Building the Kantorovich potential of four electrons on 12 sites of a simple cubic lattice

A finite lattice model has four electrons, at most two per site. The sites are A (1,1,0), B (2,1,0), C (1,2,0), D (2,2,0), E (1,3,0), F (1,0,1), G (1,1,1), H (0,2,1), J (1,2,1), K (2,2,1), L (2,3,1), M (3,3,1). The softened Coulomb pair energy 120/√(r² + 2) is rounded to w = 69, 60, 54, 49, 45, 42, 38, 36, 35, 31 at squared distances r² = 1, 2, 3, 4, 5, 6, 8, 9, 10, 13. A pair on one site has w = 85. The mean occupations are ρ = A 0.3, B 0.2, C 0.4, D 0.2, E 0.3, F 0.2, G 0.4, H 0.9, J 0.5, K 0.3, L 0.2, M 0.1. A plan is a mixture of configurations (lists of occupied sites) with these means, and V is the least mean repulsion of any plan. No quantum state with these occupations has less.

The pair energies are
   A  B  C  D  E  F  G  H  J  K  L  M
A 85 69 69 60 49 60 69 54 60 54 42 36
B    85 60 69 45 54 60 42 54 60 45 42
C       85 69 69 45 60 60 69 60 54 42
D          85 60 42 54 45 60 69 60 54
E             85 35 45 54 60 54 60 45
F                85 69 45 49 45 35 31
G                   85 60 69 60 45 38
H                      85 69 49 45 35
J                         85 69 60 45
K                            85 69 60
L                               85 69
M                                  85

Given any potential u on the sites, call a configuration's repulsion minus its sum of u its net energy. If c is the lowest of the 1221 net energies, averaging gives V ≥ c + Σ u_i ρ_i. Start from the potential of ρ less the one unit of charge nearest the site (its own first), rounded: u = A 166, B 150, C 180, D 161, E 154, F 131, G 173, H 162, J 189, K 165, L 145, M 116. The lowest are CGHL, CGHM, with c = 324 − 180 − 173 − 162 − 145 = −336, so V ≥ −336 + 656 = 320.

If every lowest configuration has at most k electrons in a set S, but ρ(S) > k, raising u on S by δ gains δ(ρ(S) − k), until a fuller configuration ties. Each step scans many sets for an S with a large gain. It lists the configurations that are lowest, then one that ties with them soonest and its present net energy.
1. S = ABDEFHJK has ρ = 2.9 but gets 1 from CGHL, CGHM. AEHK has 4 there, at 314 − 166 − 154 − 162 − 165 = −333, so δ = 3/3 = 1. Now u = (167, 151, 180, 162, 155, 132, 173, 163, 190, 166, 145, 116), c = −337, V ≥ 321.9.
2. S = ABCDGHJK has ρ = 3.2 but gets at most 3 from AEHK, AHJM, CFHK, CFJM, CGHL, CGHM, DFHJ. ADHJ has 4 there, at 348 − 167 − 162 − 163 − 190 = −334, so δ = 3. Now u = (170, 154, 183, 165, 155, 132, 176, 166, 193, 169, 145, 116), c = −346, V ≥ 322.5.
3. S = BCEHJ has ρ = 2.3 but gets 2 from ADHJ, AEHK, AHJM, CFHK, CGHL, CGHM, DFHJ. BEGH has 3 there, at 306 − 154 − 155 − 176 − 166 = −345, so δ = 1. Now u = (170, 155, 184, 165, 156, 132, 176, 167, 194, 169, 145, 116), c = −348, V ≥ 322.8.
4. S = GHJK has ρ = 2.1 but gets 2 from ADHJ, AEHK, AHJM, BEGH, BEGJ, BEHJ, CFHK, CGHL, CGHM, DFHJ. CGHK has 3 there, at 349 − 184 − 176 − 167 − 169 = −347, so δ = 1. Now u = (170, 155, 184, 165, 156, 132, 177, 168, 195, 170, 145, 116), c = −350, V ≥ 322.9.

The lowest configurations can now be mixed into ρ, and such a plan attains the bound:
probability | configuration | repulsion | sum of u
0.2 | CGHL | 60 + 60 + 54 + 60 + 45 + 45 = 324 | 674
0.1 | ADHJ | 60 + 54 + 60 + 45 + 60 + 69 = 348 | 698
0.1 | AEHK | 49 + 54 + 54 + 54 + 54 + 49 = 314 | 664
0.1 | AHJM | 54 + 60 + 36 + 69 + 35 + 45 = 299 | 649
0.1 | BEGJ | 45 + 60 + 54 + 45 + 60 + 69 = 333 | 683
0.1 | BEHJ | 45 + 42 + 54 + 54 + 60 + 69 = 324 | 674
0.1 | CFHK | 45 + 60 + 60 + 45 + 45 + 49 = 304 | 654
0.1 | CGHK | 60 + 60 + 60 + 60 + 60 + 49 = 349 | 699
0.1 | DFHJ | 42 + 45 + 60 + 45 + 49 + 69 = 310 | 660
Hence V = 0.2·324 + 0.1·348 + 0.1·314 + 0.1·299 + 0.1·333 + 0.1·324 + 0.1·304 + 0.1·349 + 0.1·310 = 322.9, which is 155.44 below the mean field, ½Σ_ij w_ij ρ_i ρ_j = 478.34. Relative to that 155.44, the gap was 1.9% initially, 0.64% after step 1, 0.26% after step 2 and 0.064% after step 3.